A quantum dot of 23 unit cubes in two layers

Layer 1:
A B · ·
C D · ·
E F G H
I J K L

Layer 2:
M N · ·
O P · ·
Q R S T
U V W ·

Layers are stacked along z, with x to the right and y up the page. Bound the lowest eigenvalue λ of the continuum −∇² in the union of A to W, with ψ = 0 on its surface. Is the seven-point finite-difference eigenvalue a bound here?

Bounds are rounded outwards (lower ones down, upper ones up). Gaps come from the printed bounds.

Enlarging the dot lowers λ, so the enclosing 4×4×2 box gives λ ≥ π²(1/16 + 1/16 + 1/4) ≥ 3.701. The ball of the same volume 23, with a radius just under 1.7642, lies lower too (Faber–Krahn), so λ ≥ π²/1.7642² ≥ 3.171. Along a wall-to-wall chord of length ℓ, the kinetic energy is at least π²/ℓ² per unit probability. Summed over the axis-parallel chords through a point, 1/ℓ² is 1/16 + 1/16 + 1/4 = 3/8 in E, F, I, J, Q and R; 1/16 + 1/9 + 1/4 = 61/144 in U and V; 1/16 + 1/4 + 1/4 = 9/16 in A, B, C, D, G, H, K, M, N, O, P and S; 1/9 + 1/4 + 1/4 = 11/18 in W; 1/16 + 1/4 + 1 = 21/16 in L and T. So λ ≥ 3π²/8 ≥ 3.701.

A plane section, which costs at least its own lowest level (certified separately), can replace two of the chords. Each cube then pays for its section and for the chord normal to it.

normal | sections and their lower bounds | a cheapest cube | λ ≥
x | ACEIMOQU, BDFJNPRV 3.08; GKSW 4.93; HLT 9.58 | E: 3.08 + π²/16 | 3.69
y | EFGHQRST 3.08; IJKLUVW 3.49; ABMN, CDOP 4.93 | E: 3.08 + π²/16 | 3.69
z | ABCDEFGHIJKL 2.40; MNOPQRSTUVW 2.51 | A: 2.40 + π²/4 | 4.86

The inscribed 2×4×2 box ABCDEFIJMNOPQRUV gives λ ≤ 9π²/16 ≤ 5.552. A better trial state mixes the normalized ground states of three boxes, each extended by zero: u₁ on ABCDEFIJMNOPQRUV (2×4×2, level 5.552), u₂ on EFGIJKQRSUVW (3×2×2, level 6.032) and u₃ on EFGHQRST (4×1×2, level 12.96). Where they overlap, (∫uᵢuⱼ, ∫∇uᵢ·∇uⱼ) is (0.486, 2.04) for u₁u₂; (0.347, 1.29) for u₁u₃; (0.534, 2.97) for u₂u₃. These are rounded to the safe side, and ψ = 10u₁ + 6u₂ + u₃ has ∫ψ² ≥ 208.668 and ∫|∇ψ|² ≤ 1091.552, so λ ≤ 5.232.

Hersch's method gives each shared face its own number p, and adds p∫ψ² over that face to the energy on one side and −p∫ψ² on the other, which changes nothing in total. Each cube then separates into intervals with these Robin coefficients at their ends (∞ at walls), and λ is at least the lowest cube's level. The table gives each interval's two coefficients and its ground state, with rounded constants and coordinates measured within the cube, and adds up the exact levels, each rounded down.

cube | x ends: ground state | y | z | level ≥
A | (∞, 0.04): sin(1.60x) | (−1.06, ∞): sinh(0.427(1−y)) | (∞, 0): sin(πz/2) | 2.54 − 0.19 + 2.46 = 4.81
B | (−0.04, ∞): sin(1.54(1−x)) | (−1, ∞): (1−y) | (∞, −0.01): sin(1.56z) | 2.38 + 2.44 = 4.82
C | (∞, −0.24): sin(1.40x) | (−0.27, 1.06): sin(0.630(1−y) + 0.54) | (∞, 0.01): sin(1.58z) | 1.96 + 0.39 + 2.48 = 4.83
D | (0.24, ∞): sin(1.71(1−x)) | (−0.79, 1): sinh(0.737(1−y) + 0.94) | (∞, 0): sin(πz/2) | 2.92 − 0.55 + 2.46 = 4.83
E | (∞, −0.41): sin(1.26x) | (0.6, 0.27): cos(0.889y − 0.59) | (∞, 0): sin(πz/2) | 1.57 + 0.78 + 2.46 = 4.81
F | (0.41, 1.07): cos(1.12x − 0.35) | (0.47, 0.79): cos(1.06y − 0.42) | (∞, 0): sin(πz/2) | 1.24 + 1.12 + 2.46 = 4.82
G | (−1.07, 1.75): sinh(0.991(1−x) + 0.64) | (0.42, ∞): sin(1.80(1−y)) | (∞, 0.06): sin(1.61z) | −0.99 + 3.24 + 2.58 = 4.83
H | (−1.75, ∞): sinh(1.62(1−x)) | (0.68, ∞): sin(1.91(1−y)) | (∞, 0.77): sin(1.95z) | −2.62 + 3.65 + 3.79 = 4.82
I | (∞, −0.54): sin(1.12x) | (∞, −0.6): sin(1.05y) | (∞, 0): sin(πz/2) | 1.25 + 1.10 + 2.46 = 4.81
J | (0.54, 0.5): cos(0.978x − 0.50) | (∞, −0.47): sin(1.20y) | (∞, −0.01): sin(1.56z) | 0.95 + 1.43 + 2.44 = 4.82
K | (−0.5, 2.47): sin(0.662(1−x) + 0.26) | (∞, −0.42): sin(1.25y) | (∞, 0.2): sin(1.69z) | 0.43 + 1.55 + 2.85 = 4.83
L | (−2.47, ∞): sinh(2.43(1−x)) | (∞, −0.68): sin(0.949y) | (∞, ∞): sin(πz) | −5.92 + 0.90 + 9.86 = 4.84
M | (∞, 0.04): sin(1.60x) | (−1.06, ∞): sinh(0.427(1−y)) | (0, ∞): cos(πz/2) | 2.54 − 0.19 + 2.46 = 4.81
N | (−0.04, ∞): sin(1.54(1−x)) | (−1.01, ∞): sinh(0.173(1−y)) | (0.01, ∞): sin(1.58(1−z)) | 2.38 − 0.04 + 2.48 = 4.82
O | (∞, −0.23): sin(1.41x) | (−0.26, 1.06): sin(0.642(1−y) + 0.54) | (−0.01, ∞): sin(1.56(1−z)) | 1.98 + 0.41 + 2.44 = 4.83
P | (0.23, ∞): sin(1.70(1−x)) | (−0.79, 1.01): sinh(0.735(1−y) + 0.92) | (0, ∞): cos(πz/2) | 2.90 − 0.54 + 2.46 = 4.82
Q | (∞, −0.4): sin(1.26x) | (0.6, 0.26): cos(0.883y − 0.60) | (0, ∞): cos(πz/2) | 1.59 + 0.77 + 2.46 = 4.82
R | (0.4, 1.1): cos(1.12x − 0.34) | (0.46, 0.79): cos(1.05y − 0.41) | (0, ∞): cos(πz/2) | 1.25 + 1.11 + 2.46 = 4.82
S | (−1.1, 2.42): sinh(0.974(1−x) + 0.43) | (0.54, ∞): sin(1.85(1−y)) | (−0.06, ∞): sin(1.53(1−z)) | −0.95 + 3.43 + 2.34 = 4.82
T | (−2.42, ∞): sinh(2.38(1−x)) | (∞, ∞): sin(πy) | (−0.77, ∞): sin(0.812(1−z)) | −5.66 + 9.86 + 0.65 = 4.85
U | (∞, −0.54): sin(1.12x) | (∞, −0.6): sin(1.05y) | (0, ∞): cos(πz/2) | 1.25 + 1.10 + 2.46 = 4.81
V | (0.54, 0.43): cos(0.946x − 0.52) | (∞, −0.46): sin(1.21y) | (0.01, ∞): sin(1.58(1−z)) | 0.89 + 1.45 + 2.48 = 4.82
W | (−0.43, ∞): sin(1.24(1−x)) | (∞, −0.54): sin(1.12y) | (−0.2, ∞): sin(1.43(1−z)) | 1.52 + 1.25 + 2.05 = 4.82

Hence λ ≥ 4.81, set by A, E, I, M and U, which falls short of the planes' 4.86. Subdividing tightens this. Each row below uses the optimal p on its grid for the lower bound, and Rayleigh–Ritz with piecewise triquadratic functions for the upper one. Graded parts grow as 1:3:5 from both ends.

parts per side | numbers p | functions | lower | upper | gap/upper | time
1 | 41 | 91 | 4.83 | 5.02 | 3.8% | 10 ms
2 equal | 440 | 1063 | 4.897 | 4.980 | 1.7% | 70 ms
4 equal | 3968 | 10063 | 4.934 | 4.972 | 0.76% | 1.1 s
4 graded | 3968 | 10063 | 4.941 | 4.970 | 0.58% | 1.0 s
6 graded | 13896 | 35831 | 4.953 | 4.968 | 0.30% | 13 s

On a box, the seven-point Laplacian always underestimates λ. On this region it gives, in floating point:

spacing | inner points | eigenvalue | verdict
1/2 | 91 | 4.861 | too low
1/3 | 398 | 4.936 | too low
1/4 | 1063 | 4.957 | inside the enclosure
1/6 | 4019 | 4.969 | too high
1/8 | 10063 | 4.971 | too high

It errs on both sides, so it is no bound of either kind.